Certified correlations of a spin-½ Heisenberg strip with five sites, one hexagon and one pendant spin per cell

Each cell n ∈ ℤ has spins aₙ, bₙ, cₙ, dₙ and fₙ of length ½ (ħ = 1), and

H = Σₙ [aₙ·bₙ + aₙ·dₙ + dₙ·bₙ₊₁ + bₙ·cₙ + cₙ·aₙ₊₁ + dₙ·fₙ].

Bound the mean of O = aₙ·dₙ, averaged over n, in every ground state, and then other correlations.

Bounds, including those on probabilities, are rounded outwards (lower ones down, upper ones up). Widths and probabilities come from the printed bounds.

The spectrum of O runs from −0.75 to 0.25. A matrix-product state of bond dimension χ = 48 has energy at most U = −2.3555 per cell. A ground state of H is a trial state for H + tΣₙO, so if that operator's energy is at least L(t), then t⟨O⟩ ≥ L(t) − U.

For t = 2, that operator is the sum of the translates of

K = a₁·b₁ + 3 a₁·d₁ + d₁·b₂ + b₁·c₁ + c₁·a₂ + d₁·f₁.

The sectors of K begin at −3.6552 for total spin ½, −3.424 for 3/2, −1.894 for 5/2 and 2 for 7/2. So ⟨O⟩ ≥ (−3.656 + 2.3555)/2 ≥ −0.651.

For t = −1, take

K = 0.4 a₁·b₁ + 0.6 a₂·b₂ + d₁·b₂ + b₁·c₁ + c₁·a₂ + d₁·f₁.

The sectors of K begin at −2.3442 for total spin ½, −1.908 for 3/2, −0.425 for 5/2 and 1.25 for 7/2. So ⟨O⟩ ≤ (−2.345 + 2.3555)/(−1) ≤ −0.010.

Averaged over translations, any state's density matrix on the consecutive sites a₁, b₁, c₁, d₁, f₁, a₂, b₂, c₂, d₂, f₂, a₃ (written a₁…a₃) has equal marginals on its first and last six spins. Minimizing the energy over all such matrices, at round values of t picked with hindsight from the optimization below, gives:

t | L(t) | ⟨O⟩
−2 | −2.260 | ≤ −0.047
−1 | −2.241 | ≤ −0.114
−0.5 | −2.302 | ≤ −0.107
0.5 | −2.592 | ≥ −0.473
1 | −2.819 | ≥ −0.464
2 | −3.386 | ≥ −0.516

With t optimized for each side, and shown rounded, the interval closes as follows. Each row rests on separate certificates, which are not printed. Widths are fractions of the operator's spectral range.

best cluster tried of each length, by L(0) | L(0) | best t (lower, upper) | ⟨O⟩ | width | time
a₁…b₂ | −2.595 | 2.52, −1.278 | −0.646 to −0.021 | 63% | 0.08 s
f₁…b₃ | −2.544 | 2.45, −0.9537 | −0.639 to −0.082 | 56% | 0.1 s
a₁…d₂ | −2.475 | 1.19, −1.046 | −0.526 to −0.083 | 44% | 0.2 s
f₁…d₃ | −2.453 | 1.03, −0.952 | −0.504 to −0.094 | 41% | 0.7 s
a₁…a₃ | −2.418 | 0.77, −0.74 | −0.459 to −0.121 | 34% | 3 s

Without any U, a₁…a₃ allows −0.75 to 0.25; with U = −1.49999 (χ = 1), −0.75 to 0.25; with U = −2.066 (χ = 2), −0.656 to 0.097; with U = −2.298 (χ = 4), −0.520 to −0.057; with U = −2.339 (χ = 8), −0.479 to −0.100.

The same method bounds other means. The last two columns, from the density matrix that gives L(0) and from the trial state, are uncertified.

operator | spectral range | proved on a₁…a₃ | width | at L(0) | trial state
aₙ·bₙ | 1 | −0.517 to −0.218 | 30% | −0.378 | −0.370
aₙ·dₙ | 1 | −0.459 to −0.121 | 34% | −0.291 | −0.274
bₙ·cₙ | 1 | −0.570 to −0.280 | 29% | −0.432 | −0.428
dₙ·fₙ | 1 | −0.696 to −0.389 | 31% | −0.576 | −0.581
cₙ·dₙ | 1 | −0.289 to 0.004 | 29% | −0.138 | −0.135
fₙ·aₙ₊₁ | 1 | −0.355 to −0.024 | 33% | −0.193 | −0.171
aₙ·cₙ | 1 | 0.066 to 0.245 | 18% | 0.188 | 0.181
bₙ·dₙ | 1 | 0.045 to 0.230 | 19% | 0.161 | 0.147
cₙ·fₙ | 1 | 0.006 to 0.226 | 22% | 0.150 | 0.142

These averages over n have consequences. The spins bₙ and cₙ are entangled for at least some n, as −0.28 < −0.25, the limit for separable states, and form a singlet with mean probability 53.0 to 82.0%. The spins dₙ and fₙ are entangled for at least some n, as −0.389 < −0.25, and form a singlet with mean probability 63.9 to 94.6%. The sign of ⟨cₙ·dₙ⟩ stays open.